29 particles with the Gaussian core exp(−4r²) in a periodic 3D cell

29 identical classical particles lie in a periodic cell of volume 29, which is the primitive cell of an fcc lattice. They and their images interact by v(r) = exp(−4r²). Enclose e₀, the least value of the energy per particle e.

Bounds are rounded outwards (lower ones down, upper ones up). Gaps come from the printed bounds.

The edges are 3.449, 3.449, 3.449, and the wave exp(2πik·x) with indices (n₁ n₂ n₃) has k² = q/23.785, where q = 3n₁² + 3n₂² + 3n₃² − 2n₁n₂ − 2n₁n₃ − 2n₂n₃. Take Ewald's split v = s + w with s = v and w = 0, as this Gaussian is narrow, and let a hat denote the Fourier transform. Then e = b + ½ Σ s(r) + ½ Σ m ŵ(k). The first sum is over a particle's partners and images, averaged over particles, and the second over k ≠ 0, with m = |Σ exp(2πik·x)|²/841. The constant is b = [ŵ(0) − w(0)]/2 = 0. Both sums are nonnegative, so e₀ ≥ 0.

A Bravais lattice fits if its reciprocal basis has integer indices with determinant ±29. The best found are:
basis | q | first three r (partners) | ½ Σ s | e, at most
(1 0 3) (2 −1 −1) (3 3 1) | 24, 24, 27 | 0.995 (2), 1.016 (2), 1.057 (2) | 0.0511 | 0.0511
(2 −1 1) (2 3 0) (3 3 4) | 20, 27, 36 | 0.944 (2), 1.077 (2), 1.083 (2) | 0.0537 | 0.0537
(1 1 3) (2 3 0) (2 −2 1) | 19, 27, 35 | 0.929 (2), 1.043 (2), 1.096 (2) | 0.05852 | 0.0586
(1 −1 −2) (3 3 1) (2 −1 2) | 20, 27, 27 | 0.944 (2), 0.973 (2), 1.134 (2) | 0.0601 | 0.0601
The best of 304 numerical descents is lower by 0.0084. A particle's nearest partners average 0.41 at 0.99, 0.21 at 1.00, 0.41 at 1.02–1.03, 0.41 at 1.04, 0.41 at 1.06 and 3.31 at 1.08–1.11, and its verified energy gives e₀ ≤ 0.0427.

Following Delsarte and Yudin, move a function g(x) = Σ g_k cos(2πk·x)/29 from the first sum to the second. Both stay nonnegative if g lies below s summed over images and g_k ≥ −ŵ(k), and the bound rises by [g₀ − g(0)]/2. Linear programs find g, and Taylor bounds on boxes prove the inequality. Gaps are relative to the 0.0427 between b and the upper bound. The relaxed (dual) optimum can give an unused wave an impossible m ≤ −0.002, and the first with k² < 5.5 is named.
q up to | waves | lower bound | gap | violated | seconds
8 | 26 | 0.0072 | 83% | m(2 2 1) = −0.072 | 0.1
16 | 64 | 0.0280 | 34% | m(3 2 2) = −0.046 | 0.2
27 | 168 | 0.0368 | 14% | m(4 3 1) = −0.14 | 0.3
56 | 458 | 0.0375 | 12% | m(5 4 2) = −0.12 | 1.8
84 | 868 | 0.0384 | 10% | m(6 5 5) = −0.011 | 4.9
116 | 1362 | 0.0384 | 10% | – | 6.7
So 0.0384 ≤ e₀ ≤ 0.0427.

Some waves of the best certificate, with m averaged over those related by symmetry (uncertified; 0 means zero within the solvers' tolerance):
indices | number | q | k | g_k | m, relaxed | m, trial
(1 1 1) | 8 | 3 | 0.355 | 0.167 | 0 | 5×10⁻⁵
(1 1 0) | 6 | 4 | 0.410 | 0.144 | 0 | 0.0002
(2 1 1) | 12 | 8 | 0.580 | 0.0747 | 0 | 0.0003
(2 2 1) | 24 | 11 | 0.680 | 0.0436 | 0 | 4×10⁻⁶
(2 2 2) | 8 | 12 | 0.710 | 0.0363 | 0 | 0.0013
(2 2 0) | 6 | 16 | 0.820 | 0.0159 | 0 | 7×10⁻⁵
(3 2 2) | 24 | 19 | 0.894 | 0.00707 | 0 | 0.0014
(3 2 1) | 24 | 20 | 0.917 | 0.00514 | 0 | 0.00035
(3 3 2) | 24 | 24 | 1.005 | 0.00096 | 0 | 0.0060
(3 3 1) | 24 | 27 | 1.065 | 0 | 0.15 | 0.19
(3 3 3) | 8 | 27 | 1.065 | 0 | 0.052 | 0.040
(4 2 2) | 12 | 32 | 1.160 | 0 | 0.46 | 0.34
(4 3 2) | 48 | 35 | 1.213 | 0 | 0.055 | 0.021
(3 3 0) | 6 | 36 | 1.230 | 0.00022 | 0 | 0.013
(4 3 3) | 24 | 36 | 1.230 | 0 | 0.058 | 0.055
(4 3 1) | 24 | 40 | 1.297 | 0.00041 | 0 | 0.0072
Over all waves, and from unrounded values, the trial's ½ Σ (ŵ + g_k) m is 33% of the gap, with 5% from (2 2 2), and its pairs' s − g is the rest.

The infinite fcc crystal has e = 0.0390. That lies within the enclosure, so no frustration is proved.